Two-electron density-matrix bounds for H₂SiSiH⁻ with Si1–Si2 at 4.4 Å, (10e, 9o)

The model geometry is planar Cs, with these bond lengths in Å: Si1–Si2 2.19; Si1–H1 1.55; Si2–H2 1.52; Si2–H3 1.51. Angles: H2–Si2–Si1 131°, H3–Si2–Si1 125°, H1–Si1–Si2 89°. Dihedral: H2–Si2–Si1–H1 0°. From there Si1–Si2 is set to 4.4 Å, the pieces moving rigidly. H is the Coulomb Hamiltonian of 10 electrons in the 9 natural orbitals of a ¹A′ CASSCF/cc-pVDZ solution, with 11 inner orbitals (9 a′, 2 a″) kept full. This finite model is defined by its integrals in double precision, and its lower bounds say nothing about the continuum.

Orbitals (Cs labels; main atomic weights):
1 (a′): on Si1; Si1 3s 82%, Si1 3p 15%
2 (a′): σ(Si2–H2, Si2–H3); Si2 3s 45%, H3 1s 24%, H2 1s 22%
3 (a′): σ(Si2–H2, Si2–H3); Si2 3p 38%, H2 1s 31%
4 (a′): σ(Si1–Si2); Si2 3p 51%, Si2 3s 28%
5 (a″): π(Si1–Si2); Si1 3p 51%, Si2 3p 48%
6 (a″): π*(Si1–Si2); Si2 3p 51%, Si1 3p 48%
7 (a′): σ*(Si1–Si2); Si1 3p 73%, Si2 3s 11%
8 (a′): σ*(Si2–H2, Si2–H3); Si2 3p 37%, H2 1s 20%, H3 1s 20%
9 (a′): σ*(Si2–H2, Si2–H3); Si2 3p 58%, H3 1s 20%

The determinant Φ with occupations |222220000⟩ lies at −579.3544 hartree. E is H's lowest singlet eigenvalue, in millihartree (mEh) from there, and −E will be called the correlation energy. How closely does each positivity condition bound E, and what does it forbid?

Energy bounds are rounded outwards (lower ones down, upper ones up). The gaps and percentages that follow come from the printed numbers, and are rounded down where marked ≥.

⟨H⟩ is linear in the one- and two-electron density matrices (the moments), so its minimum under conditions that every state obeys is a lower bound, here certified in interval arithmetic. The minimizing moments are called the optimum. With annihilators a, occupations n = a†a and their total N, ⟨B†B⟩ ≥ 0 for any linear combination B of monomials aa (D), a†a† (Q) or a†a (G). For aaa (T1) or a†aa (T2), the three-electron terms cancel in ⟨B†B + BB†⟩ ≥ 0. The moments are spin-invariant, and obey the sum rules ⟨X(N − 10)⟩ = ⟨XS_z⟩ = 0 for X = 1 or a†a. So the 10 electrons form 15 singlet and 30 triplet pairs, and the 8 holes 10 and 18. The 990 distinct moments fill blocks of these sizes.
operators | A′ | A″
D, Q, spin 0 | 31 | 14
D, Q, spin 1 | 22 | 14
G, spin 0 | 53 | 28
G, spin 1 | 53 | 28
T1, spin 1/2 | 140 | 100
T1, spin 3/2 | 42 | 42
T2, spin 1/2 | 427 | 302
T2, spin 3/2 | 182 | 142

H couples Φ by V = 115 mEh to a function with occupations |222202000⟩ that lies Δ = 28 above it, so those two alone reach about Δ/2 − √(V² + Δ²/4) = −102. Full CI (2,744 ¹A′ functions) gives a state Ψ with the leading weights |222220000⟩ 0.529, |222202000⟩ 0.373, |222111100⟩ 0.044, |222020200⟩ 0.011, |222002200⟩ 0.0096, |211220011⟩ 0.0027 and occupations 1.990, 1.983, 1.973, 1.904, 1.162, 0.838, 0.104, 0.024, 0.022. With such a weight, Φ may lie well above the Hartree–Fock determinant, which would make relative gaps look smaller. Ψ proves E ≤ −154.765 and is numerically exact, so a lower bound's gap to that is its own slack. Among cheaper upper bounds, CISD (133 functions) gives −133, CISDT (563 functions) gives −136.2 and CISDTQ (1,429 functions) gives −154.01.

In the ladder, Pauli caps each spin orbital at one electron. An eigenvalue is the least value of a condition's mean square over B with coefficients of norm 1, and the last column has those below −10⁻⁵ of the next two conditions, at each optimum.
conditions | E ≥ | gap | gap over −E | seconds | eigenvalues
D | −6137 | 5982.235 | 3865% | 0.5 | Q −4.0, G −20
D+Pauli | −4126 | 3971.235 | 2566% | 0.6 | Q −1.0, G −7.7
DQ | −824 | 669.235 | 432% | 0.6 | G −1.8, T1 −0.50
DG | −204.3 | 49.535 | 32% | 0.6 | Q −0.13, T1 −0.13
DQG | −176.7 | 21.935 | 14% | 0.8 | T1 −0.046, T2 −0.055
DQG+T1 | −163.65 | 8.885 | 5.7% | 1.7 | T2 −0.020
DQG+T2 | −156.088 | 1.323 | 0.85% | 13 | T1 −0.0019
DQG+T1+T2 | −155.791 | 1.026 | 0.66% | 15 | –

D alone lets orbital 1 [on Si1] hold 4.97 electrons, and Pauli closes 34% of the D gap.

The D+Pauli optimum violates Q, for example on orbital 3 [σ(Si2–H2, Si2–H3)]. For B = a†₃↑a†₃↓, B†B = (1−n₃↑)(1−n₃↓) = 1 − n₃↑ − n₃↓ + n₃↑n₃↓ has the mean 0.008 in Ψ, but −0.995 in that optimum. In all, Q closes 83% of the D+Pauli gap. Imposing this inequality alone gives E ≥ −3885, or 7.3% of the gain from Q.

The DQ optimum violates G, for example on orbitals 5 [π(Si1–Si2)] and 6 [π*(Si1–Si2)]. Take B₁ = a†₅↑a₆↑ and B₂ = a†₆↓a₅↓.
rounded mean of | Ψ | DQ
B₁†B₁ = (1−n₅↑)n₆↑ = n₆↑ − n₅↑n₆↑ | 0.403 | −0.019
B₂†B₂ = n₅↓(1−n₆↓) = n₅↓ − n₅↓n₆↓ | 0.565 | −0.023
B₁†B₂ = a†₆↑a₅↑a†₆↓a₅↓ = a†₆↑a†₆↓a₅↓a₅↑ | −0.468 | −0.333
The last column's −0.023 for B₂ is already impossible, and the cross term makes it worse. For B = B₁ + B₂, ⟨B†B⟩ = −0.019 − 0.023 − 2×0.333 = −0.708, against 0.032 in Ψ. In all, G closes 97% of the DQ gap. Imposing this 2×2 block alone gains next to nothing. All of G on these 2 orbitals gains next to nothing.

The DG optimum violates Q, for example on orbitals 4 [σ(Si1–Si2)], 5 [π(Si1–Si2)] and 6 [π*(Si1–Si2)]. Take B₁ = a†₄↑a†₄↓ and B₂ = a†₅↑a†₆↓.
rounded mean of | Ψ | DG
B₁†B₁ = (1−n₄↑)(1−n₄↓) = 1 − n₄↑ − n₄↓ + n₄↑n₄↓ | 0.023 | 0.030
B₂†B₂ = (1−n₅↑)(1−n₆↓) = 1 − n₅↑ − n₆↓ + n₅↑n₆↓ | 0.009 | 0.021
B₁†B₂ = a₄↓a₄↑a†₅↑a†₆↓ = a†₅↑a†₆↓a₄↓a₄↑ | 0.000 | 0.058
In the last column the cross term's size exceeds the Cauchy–Schwarz limit √(0.030×0.021) = 0.025. For B = B₁ − B₂, ⟨B†B⟩ = 0.030 + 0.021 − 2×0.058 = −0.065, against 0.032 in Ψ. In all, Q closes 56% of the DG gap. Imposing this 2×2 block alone gives E ≥ −204.1, or 0.7% of the gain from Q. All of Q on these 3 orbitals gives E ≥ −203.8, or 1.8% of that gain.

The DQG optimum violates T1, for example on orbitals 4 [σ(Si1–Si2)], 5 [π(Si1–Si2)] and 6 [π*(Si1–Si2)]. Take B₁ = a₅↓a₅↑a₄↑, B₂ = a₆↓a₆↑a₄↑ and B₃ = a₆↓a₅↑a₄↑ (braces are anticommutators).
rounded mean of | Ψ | DQG
{B₁†, B₁} = n₄↑n₅↑n₅↓ + (1−n₄↑)(1−n₅↑)(1−n₅↓) = 1 − n₄↑ − n₅↑ − n₅↓ + n₄↑n₅↑ + n₄↑n₅↓ + n₅↑n₅↓ | 0.554 | 0.578
{B₂†, B₂} = n₄↑n₆↑n₆↓ + (1−n₄↑)(1−n₆↑)(1−n₆↓) | 0.396 | 0.358
{B₃†, B₃} = n₄↑n₅↑n₆↓ + (1−n₄↑)(1−n₅↑)(1−n₆↓) | 0.004 | 0.013
{B₁†, B₂} = [n₄↑ + (1−n₄↑)]a†₅↑a†₅↓a₆↓a₆↑ = a†₅↑a†₅↓a₆↓a₆↑ | −0.468 | −0.425
{B₁†, B₃} = [n₄↑n₅↑ − (1−n₄↑)(1−n₅↑)]a†₅↓a₆↓ = −(1 − n₄↑ − n₅↑)a†₅↓a₆↓ | −0.002 | 0.035
{B₂†, B₃} = [n₄↑n₆↓ − (1−n₄↑)(1−n₆↓)]a†₆↑a₅↑ = −(1 − n₄↑ − n₆↓)a†₆↑a₅↑ | 0.002 | 0.037
For B = B₁ + B₂ − 2B₃, the last column gives ⟨B†B + BB†⟩ = 0.578 + 0.358 + 4×0.013 − 2×0.425 − 4×0.035 − 4×0.037 = −0.150, against 0.030 in Ψ. In all, T1 closes 59% of the DQG gap. Imposing this 3×3 block alone gives E ≥ −175.6, or 8.4% of the gain from T1. All of T1 on these 3 orbitals gives E ≥ −175.1, or 12% of that gain.

The DQG optimum violates T2, for example on orbitals 4 [σ(Si1–Si2)], 5 [π(Si1–Si2)] and 6 [π*(Si1–Si2)]. Take B₁ = a†₄↓a₆↓a₆↑, B₂ = a†₄↓a₅↓a₅↑ and B₃ = a†₄↓a₆↓a₅↑.
rounded mean of | Ψ | DQG
{B₁†, B₁} = (1−n₄↓)n₆↑n₆↓ + n₄↓(1−n₆↑)(1−n₆↓) = n₄↓ − n₄↓n₆↑ − n₄↓n₆↓ + n₆↑n₆↓ | 0.555 | 0.572
{B₂†, B₂} = (1−n₄↓)n₅↑n₅↓ + n₄↓(1−n₅↑)(1−n₅↓) | 0.396 | 0.346
{B₃†, B₃} = (1−n₄↓)n₅↑n₆↓ + n₄↓(1−n₅↑)(1−n₆↓) | 0.004 | 0.004
{B₁†, B₂} = [(1−n₄↓) + n₄↓]a†₆↑a†₆↓a₅↓a₅↑ = a†₆↑a†₆↓a₅↓a₅↑ | −0.468 | −0.425
{B₁†, B₃} = [(1−n₄↓)n₆↓ − n₄↓(1−n₆↓)]a†₆↑a₅↑ = −(n₄↓ − n₆↓)a†₆↑a₅↑ | 0.002 | −0.031
{B₂†, B₃} = [(1−n₄↓)n₅↑ − n₄↓(1−n₅↑)]a†₅↓a₆↓ = −(n₄↓ − n₅↑)a†₅↓a₆↓ | −0.002 | −0.033
For B = B₁ + B₂ + 2B₃, the last column gives ⟨B†B + BB†⟩ = 0.572 + 0.346 + 4×0.004 − 2×0.425 − 4×0.031 − 4×0.033 = −0.172, against 0.031 in Ψ. In all, T2 closes 94% of the DQG gap. Imposing this 3×3 block alone gives E ≥ −175.7, or 4.9% of the gain from T2. All of T2 on these 3 orbitals gives E ≥ −174.42, or 11% of that gain.

The DQG+T1 optimum violates T2, for example on orbitals 1 [on Si1], 2 [σ(Si2–H2, Si2–H3)], 5 [π(Si1–Si2)] and 6 [π*(Si1–Si2)]. Take B₁ = a†₁↓a₆↑a₅↑ and B₂ = a†₁↓a₂↑a₁↑.
rounded mean of | Ψ | DQG+T1
{B₁†, B₁} = (1−n₁↓)n₅↑n₆↑ + n₁↓(1−n₅↑)(1−n₆↑) = n₁↓ − n₁↓n₅↑ − n₁↓n₆↑ + n₅↑n₆↑ | 0.0160 | 0.0245
{B₂†, B₂} = n₁↑(1−n₁↓)n₂↑ + (1−n₁↑)n₁↓(1−n₂↑) | 0.0002 | 0.0004
{B₁†, B₂} = [(1−n₁↓) + n₁↓]a†₅↑a†₆↑a₂↑a₁↑ = a†₅↑a†₆↑a₂↑a₁↑ | 0.0000 | −0.0058
In the last column the cross term's size exceeds the Cauchy–Schwarz limit √(0.0245×0.0004) = 0.0031. For B = B₁ + 3B₂, ⟨B†B + BB†⟩ = 0.0245 + 9×0.0004 − 6×0.0058 = −0.0067, against 0.0178 in Ψ. In all, T2 closes 88% of the DQG+T1 gap. Imposing this 2×2 block alone gives E ≥ −163.63, or 0.3% of the gain from T2. All of T2 on these 4 orbitals gives E ≥ −163.58, or 0.9% of that gain.

The optima's moments, here and above, are uncertified. In this selection, n with no arrow counts both spins, and S is an orbital's spin.
rounded mean of | Ψ | DQG+T1+T2 | DQG+T1 | DQG | DQ
n₁ | 1.990 | 1.988 | 1.981 | 1.978 | 1.012
n₂ | 1.983 | 1.982 | 1.981 | 1.972 | 1.648
n₃ | 1.973 | 1.972 | 1.969 | 1.967 | 1.629
n₄ | 1.904 | 1.889 | 1.855 | 1.828 | 1.348
n₅ | 1.162 | 1.198 | 1.220 | 1.241 | 1.307
n₆ | 0.838 | 0.802 | 0.791 | 0.770 | 1.316
n₇ | 0.104 | 0.121 | 0.151 | 0.182 | 1.028
n₈ | 0.024 | 0.025 | 0.028 | 0.032 | 0.376
n₉ | 0.022 | 0.023 | 0.025 | 0.031 | 0.335
a†₆↑a†₆↓a₅↓a₅↑ | −0.468 | −0.456 | −0.438 | −0.425 | −0.333
a†₇↑a†₇↓a₄↓a₄↑ | −0.138 | −0.138 | −0.168 | −0.186 | −0.020
a†₇↑a†₇↓a₁↓a₁↑ | −0.064 | −0.065 | −0.082 | −0.089 | −0.004
S₆·S₇ | −0.029 | −0.032 | −0.036 | −0.040 | −0.018
S₄·S₅ | −0.029 | −0.032 | −0.036 | −0.047 | −0.045

So −155.791 ≤ E ≤ −154.765. CISD provably holds at least 133/176.7 ≥ 75.2% of the correlation energy by DQG, and 133/155.791 ≥ 85.3% by DQG+T1+T2.